Three strictly correlated electrons in a dot of 14 squares

In the continuous plane, the density ρ is constant on unit squares, listed with their lowest corners: A (0,0) 0.1, B (1,0) 0.2, C (2,0) 0.2, D (3,0) 0.1, E (0,1) 0.2, F (1,1) 0.4, G (2,1) 0.4, H (3,1) 0.2, J (0,2) 0.1, K (1,2) 0.4, L (2,2) 0.4, M (3,2) 0.1, P (1,3) 0.1, Q (2,3) 0.1. Pairs at distance d repel with w = 1/d. V is the least mean repulsion of any plan, a joint distribution of the 3 positions with density ρ.

Bounds on V are rounded outwards (lower ones down, upper ones up). Gaps come from the printed numbers.

With ∫rρ = (6, 5.3) and ∫r²ρ = 26.40, the mean d² of a pair is at most (26.40 − 64.09/3) ≈ 5.04, which would need a fixed centre of mass. As w is falling and convex in d², V ≥ 1.336.

A plan on cell centres becomes a continuous one, with the same distances, when all particles slide together across their cells. This one gives V ≤ 1.628:
probability | cells | d² | repulsion, rounded
0.1 | AGK | 5, 5, 2 | 0.447 + 0.447 + 0.707 = 1.601
0.1 | BGK | 2, 4, 2 | 0.707 + 0.500 + 0.707 = 1.914
0.1 | BKM | 4, 8, 4 | 0.500 + 0.354 + 0.500 = 1.354
0.1 | CFL | 2, 4, 2 | 0.707 + 0.500 + 0.707 = 1.914
0.1 | CJL | 8, 4, 4 | 0.354 + 0.500 + 0.500 = 1.354
0.1 | DFL | 5, 5, 2 | 0.447 + 0.447 + 0.707 = 1.601
0.1 | EGK | 4, 2, 2 | 0.500 + 0.707 + 0.707 = 1.914
0.1 | EGQ | 4, 8, 4 | 0.500 + 0.354 + 0.500 = 1.354
0.1 | FHL | 4, 2, 2 | 0.500 + 0.707 + 0.707 = 1.914
0.1 | FHP | 4, 4, 8 | 0.500 + 0.500 + 0.354 = 1.354

For a lower bound, take any plan and round each coordinate up or down at random, independently and without bias, to a mesh of spacing h. That adds a variance of h²/6 on average, so if w″ ≤ κ the repulsion rises by at most κh²/6 for each pair and axis, or κh² in all. Lowering 1/d to (3c² − d²)/(2c³) for d < c makes κ = 2/c³. Whatever the plan, each cell's weight goes equally to its corners, giving node occupations m. So for any potential u on the nodes, the rounded plan costs at least the mesh bound, Σmu + min(repulsion − Σu), minimized over all their configurations. For h = 1 and c = 2.2, with an optimal u rounded:
y = 0, x = 0, 1, 2, 3, 4: m = 0.025, 0.075, 0.1, 0.075, 0.025; u = 0, 0.184, 0.261, 0.184, 0
y = 1, x = 0, 1, 2, 3, 4: m = 0.075, 0.225, 0.3, 0.225, 0.075; u = 0.15, 0.404, 0.532, 0.409, 0.15
y = 2, x = 0, 1, 2, 3, 4: m = 0.075, 0.275, 0.4, 0.275, 0.075; u = 0.214, 0.486, 0.626, 0.486, 0.214
y = 3, x = 0, 1, 2, 3, 4: m = 0.025, 0.15, 0.25, 0.15, 0.025; u = 0.103, 0.328, 0.439, 0.328, 0.103
y = 4, x = 1, 2, 3: m = 0.025, 0.05, 0.025; u = 0.103, 0.147, 0.103
Rounded down, Σmu is 1.1943 and the minimum is 0.1356, with particles at (2, 0), (1, 2) and (3, 3).

Finer meshes, with upper bounds from sliding plans across cells of side h (the best of which stands for V in gap/V), give
h | nodes | c | mesh bound | κh², rounded up | V ≥ | V ≤ | gap/V | time
1 | 23 | 2.2 | 1.329 | 0.188 | 1.141 | 1.628 | 32% | 0.03 s
1/2 | 73 | 1.9 | 1.420 | 0.073 | 1.347 | 1.521 | 12% | 0.1 s
1/3 | 151 | 1.8 | 1.446 | 0.039 | 1.407 | 1.507 | 6.7% | 0.5 s
1/4 | 257 | 1.7 | 1.463 | 0.026 | 1.437 | 1.502 | 4.3% | 2 s
1/6 | 553 | 1.6 | 1.477 | 0.014 | 1.463 | 1.499 | 2.4% | 28 s

Averages over the finest plan (uncertified):
one electron in | the others' centre | nearest neighbour
A, around (0.5, 0.5) | (2.3, 2.0) | 2.2
B, around (1.5, 0.5) | (2.1, 2.3) | 1.8
C, around (2.5, 0.5) | (1.9, 2.3) | 1.8
D, around (3.5, 0.5) | (1.7, 2.0) | 2.2
E, around (0.5, 1.5) | (2.5, 1.9) | 1.9
F, around (1.5, 1.5) | (2.5, 2.0) | 1.6
G, around (2.5, 1.5) | (1.5, 2.0) | 1.6
H, around (3.5, 1.5) | (1.5, 1.9) | 1.9
J, around (0.5, 2.5) | (2.4, 1.6) | 2.0
K, around (1.5, 2.5) | (2.3, 1.3) | 1.7
L, around (2.5, 2.5) | (1.7, 1.3) | 1.7
M, around (3.5, 2.5) | (1.6, 1.6) | 2.0
P, around (1.5, 3.5) | (2.2, 1.4) | 2.0
Q, around (2.5, 3.5) | (1.8, 1.4) | 2.0